Bounds on the spin states of a linear bridge between formally e_g² and e_g³ ions

The cluster has five orbitals and seven electrons, with model parameters in eV:
- ion A: orbitals z² and x²−y² at ε = −4.8, with x²−y² raised by 0.5; U = 4, J = 0.6
- ligand L: orbital z at ε = 0; no interaction
- ion B: orbitals z² and x²−y² at ε = −7, with z² raised by 0.5; U = 4, J = 0.6
Each atom has Σ εᵢnᵢ + U Σ nᵢ↑nᵢ↓, plus Kanamori's (U − 5J/2)nᵢnⱼ − 2J Sᵢ·Sⱼ + J(c†ᵢ↑c†ᵢ↓cⱼ↓cⱼ↑ + h.c.) for each pair of its orbitals. The hopping −t Σσ (c†ᵢσ cⱼσ + h.c.) has t = 1.2 for A(z²)–L(z) and B(z²)–L(z).

E(S) is this finite model's lowest energy with total spin S, measured from −18.4 eV, the rounded minimum without hopping. Which spin is lowest, and how much of the Hilbert space does a proof need?

Bounds are rounded outwards (lower ones down, upper ones up, after a tiny safety margin that can shift even round values). Differences and percentages come from the printed numbers.

Write n(s) for an atom with n electrons and spin s. The atomic multiplets used below are
- A: 1(1/2) at −4.3; 2(1) at −6.9; 2(0) at −5.7; 3(1/2) at −4.9
- L: 0 for any filling
- B: 2(0) at −10.281 and −8.719; 3(1/2) at −11.5; 4(0) at −9

Sort the states of spin S into classes by the multiplet on each atom. If a state's parts have lengths xₖ, then ⟨H⟩ ≥ Σ fₖxₖ² − 2Σ τₖₗxₖxₗ, where fₖ is class k's atomic energy and τₖₗ, for l < k, is the norm of the hopping between two classes. So this comparison matrix's lowest eigenvalue bounds E(S) from below. H also conserves the parity of the electron count in each of {A(z²), L(z), B(z²)}, A(x²−y²) and B(x²−y²), so each parity sector can have its own matrix, and E(S) is at least the least of their bounds. Numerically a lowest state lies in (even, odd, even) for S = 1/2 and 3/2. There the matrix has nine classes for S = 1/2 and three classes for S = 3/2.

class | A L B | f | τ to earlier rows, S = 1/2 | τ to earlier rows, S = 3/2 | x² at the bound, S = 1/2 | true weight
1 | 2(1) 2(0) 3(1/2) | 0 | – | – | 0.436 | 0.544
2 | 2(0) 2(0) 3(1/2) | 1.2 | – | no such state | 0.080 | 0.011
3 | 3(1/2) 1(1/2) 3(1/2) | 2 | 1.20 to 1, 1.20 to 2 | 1.20 to 1 | 0.273 | 0.218
4 | 2(1) 1(1/2) 4(0) | 2.5 | 1.20 to 1 | 1.20 to 1 | 0.100 | 0.129
5 | 3(1/2) 2(0) 2(0) | 3.219 | 1.54 to 3 | no such state | 0.029 | 0.024
6 | 2(0) 1(1/2) 4(0) | 3.7 | 1.20 to 2 | no such state | 0.014 | 0.006
7 | 3(1/2) 0(0) 4(0) | 4.5 | 1.70 to 3, 1.47 to 4, 0.849 to 6 | no such state | 0.058 | 0.056
8 | 3(1/2) 2(0) 2(0) | 4.781 | 0.720 to 3 | no such state | 0.003 | 0.003
9 | 1(1/2) 2(0) 4(0) | 5.1 | 1.47 to 4, 0.849 to 6 | no such state | 0.007 | 0.009

With their entries unrounded, the matrices' lowest eigenvalues are at least −1.525 and −0.916. Next, keep all states below a cut in f. Alone they give an upper bound. Keeping their coupling to the rest, whose own block is replaced by floors from its comparison matrix, gives a lower bound. For S = 1/2 the cuts keep 2, 16 and 32 of 40 states. The last row is a verified diagonalization, and the others took 0.08 s in all.

method | E(1/2) | E(3/2)
classes by charge alone | ≥ −1.911 | ≥ −0.988
classes by multiplet | ≥ −1.525 | ≥ −0.916
classes by multiplet and parity | ≥ −1.525 | ≥ −0.916
cut at 1 eV | [−1.525, 0.001] | [−0.916, 0.001]
cut at 3 eV | [−1.317, −0.915] | [−0.916, −0.915]
cut at 6 eV | [−1.309, −1.308] | [−0.916, −0.915]
all states | [−1.3083, −1.3082] | [−0.9156, −0.9155]

For S = 1/2 the multiplet bound in the sector shown misses the last row's upper end by 0.2168 eV, or 17% of |E(1/2)|, which measures the gain from hopping. Making the true state's couplings between classes all negative changes nothing, so the slack comes from its parts not attaining the norms and floors. The ground state is a doublet, and the quartet is 392.6 to 392.8 meV higher. Given its upper bound, the rows down to classes by charge alone already exclude the other spin shown.

With every hopping scaled, the bound by multiplet and parity and a numerical eigenvector give these brackets.

factor | E(1/2) | E(3/2) | width/|E(1/2)|
0.25 | [−0.0838, −0.0814] | [−0.07822, −0.07821] | 2.9%
0.5 | [−0.363, −0.329] | [−0.28663, −0.28662] | 10%
1.5 | [−3.082, −2.703] | [−1.66287, −1.66286] | 14%
2 | [−4.759, −4.258] | [−2.45526, −2.45525] | 12%